The vorticity at which a superconducting disc nucleates in a non-uniform field

The linearized Ginzburg–Landau operator H = (−i∇ − A)² − 6r² acts on the continuum disc r < 1, with ∂ψ/∂r = 0 at r = 1. The field is B = 4 − 8r², so A_φ = 2r − 2r³. Which angular factor e^(imφ) has the lowest level E, and what is E?

Bounds are rounded outwards (lower ones down, upper ones up). Gaps come from the printed numbers.

The enclosed flux is Φ = 2r² − 2r⁴ quanta, and sector m has the potential (m − Φ)²/r² − 6r². Since 0 ≤ Φ ≤ 0.5, any m < 0 or m > 1 has a higher potential everywhere than the nearer of those two, and can't be lowest. Put x = r² and write the radial function as r^|m| f(x). For f > 0 obeying the boundary conditions, a sector's lowest level lies within the range of Hf/f (Barta). When its numerator and denominator are expanded in x^j(1 − x)^(n − j), with n the larger degree, Hf/f is a weighted mean of the ratios of their coefficients. Numerical solutions suggest separating the sectors at −2.1.

m = 0: Hf = −4x f″ − 4f′ − (2x + 8x² − 4x³)f, with f′(1) = 0.
  f = 6 + 5x − x² − x³, f′ = 5 − 2x − 3x²,
  Hf/f = (−20 + 4x − 22x² − 14x³ + 30x⁴ + 4x⁵ − 4x⁶)/(6 + 5x − x² − x³).
The ratios are −20/6 ≈ −3.33, −116/41 ≈ −2.83, −302/114 ≈ −2.65, −462/165 ≈ −2.80, −404/131 ≈ −3.08, −166/54 ≈ −3.07, −22/9 ≈ −2.44, all below −2.1.

m = 1: Hf = −4x f″ − 8f′ − (4 − 2x + 8x² − 4x³)f, with f′(1) = −½f(1).
  f = 3 − x, f′ = −1,
  Hf/f = (−4 + 10x − 26x² + 20x³ − 4x⁴)/(3 − x).
The ratios are −4/3 ≈ −1.33, −6/11 ≈ −0.55, −20/15 ≈ −1.33, −18/9 ≈ −2.00, −4/2 ≈ −2.00, all above −2.1.

So the ground state has m = 0. Polynomials fitted to flatten Hf/f about the numerical energies, checked exactly, for it and for m = 1, which lies about 1.32 higher:
degree | E ≥ | E ≤ | m = 1 level ≥ | ≤ | E's gap/splitting | seconds
3 | −3.02 | −2.67 | −1.71 | −1.37 | 0.27 | 0.01
4 | −2.889 | −2.834 | −1.553 | −1.530 | 0.042 | 0.02
6 | −2.8633 | −2.8621 | −1.54157 | −1.54119 | 9.1e-4 | 0.02
8 | −2.862697 | −2.862684 | −1.5413794 | −1.5413766 | 9.8e-6 | 0.03

The candidate sectors' lowest levels are about −2.863 (m = 0) and −1.541 (m = 1).

The lowest sector as B is scaled:
factor | m | lower | upper
0.3 | 0 | −3.1488 | −3.1487
0.55 | 0 | −3.0818 | −3.0817
0.85 | 0 | −2.9498 | −2.9497
1 | 0 | −2.8627 | −2.8626
1.1 | 0 | −2.7970 | −2.7969